Where Temple's bound loses for ¹A₁′, ³E′ and ¹E′ in two electrons on four charges 2/3 (centred triangle, R = 2.5 bohr)

Two electrons move in the continuum around fixed point charges: X(2), X(3) and X(4) form an equilateral triangle, at a distance R from X(1) at its centre, where R = 2.5. In atomic units Ĥ = h₁ + h₂ + 1/r₁₂, with h = −∇²/2 − (2/3)/r_X(1) − (2/3)/r_X(2) − (2/3)/r_X(3) − (2/3)/r_X(4). Energies omit the Coulomb energy among the centres, 3·(4/9)/2.5 + 3·(4/9)/4.33 ≈ 0.841. The point group is D3h, with X(1) at (0, 0, 0), X(2) at (2.50, 0, 0), X(3) at (−1.25, 2.17, 0) and X(4) at (−1.25, −2.17, 0). In each of the sectors ¹A₁′ (totally symmetric), ³E′ (transforming like x) and ¹E′, the levels are E₀ ≤ E₁ ≤ …, with each multiplet counted once. How is a trial function's residual spread over kinetic energy, and what does weighting it gain?

Bounds are rounded outwards (lower ones and ρ down, upper ones up), and gaps and percentages come from the printed numbers. Gaps, w and w·m are rounded up, and shares of ‖r‖² down.

Certified lower bounds on the levels of h include −1.0043 (1a₁′), −0.7104 (1e′), −0.5054 (2a₁′), −0.4073 (2e′) and −0.3218 (3e′). Their sums bound the levels of Ĥ, as the repulsion is positive. Bazley's projection, 1/r₁₂ ≥ (Q r₁₂ Q)⁻¹ with Q spanned by the pairs of 38 orbitals, restores part of it:

sector | some low configurations without repulsion | Bazley's E₀ ≥ | Bazley's E₁ ≥
¹A₁′ | (1a₁′)² −2.0086, 1a₁′ 2a₁′ −1.5097, (1e′)² −1.4208 | −1.6003 | −1.2192
³E′ | 1a₁′ 1e′ −1.7147, 1a₁′ 2e′ −1.4116, 1a₁′ 3e′ −1.3261 | −1.4368 | −1.1879
¹E′ | 1a₁′ 1e′ −1.7147, (1e′)² −1.4208, 1a₁′ 2e′ −1.4116 | −1.3595 | −1.1998

For a normalized ψ of K symmetrized correlated Gaussians, λ = ⟨Ĥ⟩ is an upper bound and r = (Ĥ − λ)ψ is the residual. If λ < ρ ≤ E₁, then (Ĥ − E₀)(Ĥ − ρ) ≥ 0, which gives Temple's E₀ ≥ λ − ‖r‖²/(ρ − λ). Even with half its kinetic energy, h is certified to stay above −1.28. So with T the electrons' kinetic energy and any s > 0, Ĥ + c ≥ (T + s)/2 for c = 2.56 + s/2. Dividing the product by Ĥ + c discounts the residual's short wavelengths, and gives the weighted bound E₀ ≥ λ − μ(ρ + c)/(ρ − λ) for a certified μ ≥ 2⟨r|(T + s)⁻¹|r⟩. Both norms are rounded up far enough to cover the rounding of λ.

Both norms come from m(t) = ⟨r|exp(−tT)|r⟩, in which kinetic energies above about 1/t are damped: ‖r‖² = m(0), and μ must be at least 2∫exp(−st)m(t)dt over t > 0. That integrand is convex, so trapezoids overestimate it, and any μ ≥ Σ w·m will do. The weight w is exp(−st) times the lengths of the intervals beside t, with 2/s for the unbounded one. Each sector's first table has m for several bases, and that sum for the largest, all rounded up. Its second compares some smaller bases' gaps with their error, estimated by the height δ of their λ above the best one.

¹A₁′ has ρ = −1.22, s = 0.5 and c = 2.81:

t | m, K = 8 | m, K = 32 | m, K = 128 | w | w·m
0 | 0.0902 | 0.0228 | 0.00347 | 2.00×10⁻⁵ | 6.94×10⁻⁸
2×10⁻⁵ | not computed | not computed | 0.000538 | 0.000100 | 5.38×10⁻⁸
0.0001 | not computed | not computed | 0.000146 | 0.000480 | 7.01×10⁻⁸
0.0005 | not computed | 0.00579 | 4.96×10⁻⁵ | 0.00190 | 9.43×10⁻⁸
0.002 | not computed | 0.00189 | 1.78×10⁻⁵ | 0.00950 | 1.70×10⁻⁷
0.01 | 0.0230 | 0.000553 | 5.26×10⁻⁶ | 0.0478 | 2.52×10⁻⁷
0.05 | 0.00678 | 0.000160 | 1.60×10⁻⁶ | 0.186 | 2.98×10⁻⁷
0.2 | 0.00218 | 4.29×10⁻⁵ | 4.22×10⁻⁷ | 0.860 | 3.63×10⁻⁷
1 | 0.000294 | 4.53×10⁻⁶ | 4.21×10⁻⁸ | 2.92 | 1.23×10⁻⁷

The sum is at most 1.50×10⁻⁶. With μ = 1.50×10⁻⁶ and λ = −1.59137774 the gap is 1.50×10⁻⁶·1.59/0.37137774 ≤ 0.00000643, against Temple's 0.00347/0.37137774 ≤ 0.00935. So E₀ ∈ [−1.59138417, −1.59137774].

K | λ | δ | ‖r‖² | μ | Temple gap/δ | weighted gap/δ
2 | −1.558 | 0.0334 | 0.212 | 0.0722 | 19 | 10
4 | −1.5814 | 0.00998 | 0.162 | 0.0226 | 45 | 10
8 | −1.5890 | 0.00238 | 0.0902 | 0.00603 | 103 | 11
16 | −1.59096 | 0.000418 | 0.0448 | 0.00109 | 289 | 11
32 | −1.591323 | 5.47×10⁻⁵ | 0.0228 | 0.000147 | 1123 | 12

³E′ has ρ = −1.188, s = 0.5 and c = 2.81:

t | m, K = 8 | m, K = 32 | m, K = 128 | w | w·m
0 | 0.0932 | 0.0246 | 0.00500 | 0.000100 | 5.00×10⁻⁷
0.0001 | not computed | not computed | 0.000462 | 0.000500 | 2.31×10⁻⁷
0.0005 | not computed | 0.00780 | 0.000142 | 0.00190 | 2.70×10⁻⁷
0.002 | not computed | 0.00330 | 4.71×10⁻⁵ | 0.00950 | 4.48×10⁻⁷
0.01 | 0.0265 | 0.00114 | 1.63×10⁻⁵ | 0.0478 | 7.80×10⁻⁷
0.05 | 0.00823 | 0.000347 | 5.48×10⁻⁶ | 0.186 | 1.02×10⁻⁶
0.2 | 0.00311 | 9.87×10⁻⁵ | 1.59×10⁻⁶ | 0.860 | 1.37×10⁻⁶
1 | 0.000506 | 1.13×10⁻⁵ | 1.60×10⁻⁷ | 2.92 | 4.68×10⁻⁷

The sum is at most 5.09×10⁻⁶. With μ = 5.09×10⁻⁶ and λ = −1.4341415 the gap is 5.09×10⁻⁶·1.622/0.2461415 ≤ 0.0000336, against Temple's 0.00500/0.2461415 ≤ 0.0204. So E₀ ∈ [−1.4341751, −1.4341415].

K | λ | δ | ‖r‖² | μ | Temple gap/δ | weighted gap/δ
1 | −1.367 | 0.0671 | 0.191 | 0.104 | 16 | 14
2 | −1.399 | 0.0351 | 0.181 | 0.0619 | 24 | 14
4 | −1.423 | 0.0111 | 0.145 | 0.0224 | 56 | 14
8 | −1.4305 | 0.00364 | 0.0932 | 0.00792 | 106 | 15
32 | −1.43402 | 0.000122 | 0.0246 | 0.000296 | 820 | 16

¹E′ has ρ = −1.2, s = 0.5 and c = 2.81:

t | m, K = 8 | m, K = 32 | m, K = 128 | w | w·m
0 | 0.121 | 0.0344 | 0.00655 | 0.000100 | 6.55×10⁻⁷
0.0001 | not computed | not computed | 0.000906 | 0.000500 | 4.53×10⁻⁷
0.0005 | not computed | not computed | 0.000278 | 0.00190 | 5.29×10⁻⁷
0.002 | not computed | 0.00708 | 0.000117 | 0.00950 | 1.12×10⁻⁶
0.01 | 0.0480 | 0.00256 | 4.49×10⁻⁵ | 0.0478 | 2.15×10⁻⁶
0.05 | 0.0170 | 0.000722 | 1.39×10⁻⁵ | 0.186 | 2.59×10⁻⁶
0.2 | 0.00561 | 0.000200 | 3.52×10⁻⁶ | 0.860 | 3.03×10⁻⁶
1 | 0.000877 | 2.37×10⁻⁵ | 3.07×10⁻⁷ | 2.92 | 8.97×10⁻⁷

The sum is at most 1.15×10⁻⁵. With μ = 1.15×10⁻⁵ and λ = −1.352423 the gap is 1.15×10⁻⁵·1.61/0.152423 ≤ 0.000122, against Temple's 0.00655/0.152423 ≤ 0.0430. So E₀ ∈ [−1.352545, −1.352423].

K | λ | δ | ‖r‖² | μ | Temple gap/δ | weighted gap/δ
1 | −1.267 | 0.0854 | 0.224 | 0.133 | 39 | 37
2 | −1.309 | 0.0434 | 0.209 | 0.0811 | 44 | 28
4 | −1.333 | 0.0194 | 0.161 | 0.0372 | 62 | 23
16 | −1.3508 | 0.00162 | 0.0710 | 0.00364 | 291 | 24
32 | −1.35217 | 0.000253 | 0.0344 | 0.000636 | 894 | 27

At most 2.72 m(t) of ‖r‖² can lie at kinetic energies T < 1/t, so the rest lies higher. That share is shown for the largest basis, using a lower bound on its ‖r‖². The table also gives the factors by which the error and the two norms fall as K grows, and the enclosure's width relative to the ionization energy (the ion's ground energy, from a separate trial function, less this level's upper bound: −1.004 + 1.591 = 0.587 for ¹A₁′, −1.004 + 1.434 = 0.430 for ³E′, −1.004 + 1.352 = 0.348 for ¹E′).

sector | share of ‖r‖² | K | δ falls by | μ by | ‖r‖² by | width | seconds for the largest basis
¹A₁′ | 1 − 2.72·0.000146/0.00346 ≥ 88% at T > 10000 | 8 → 32 | 44 | 41 | 4.0 | 0.0011% | 68
³E′ | 1 − 2.72·0.000462/0.00499 ≥ 74% at T > 10000 | 4 → 32 | 91 | 76 | 5.9 | 0.0078% | 63
¹E′ | 1 − 2.72·0.000278/0.00654 ≥ 88% at T > 2000 | 4 → 32 | 77 | 58 | 4.7 | 0.035% | 63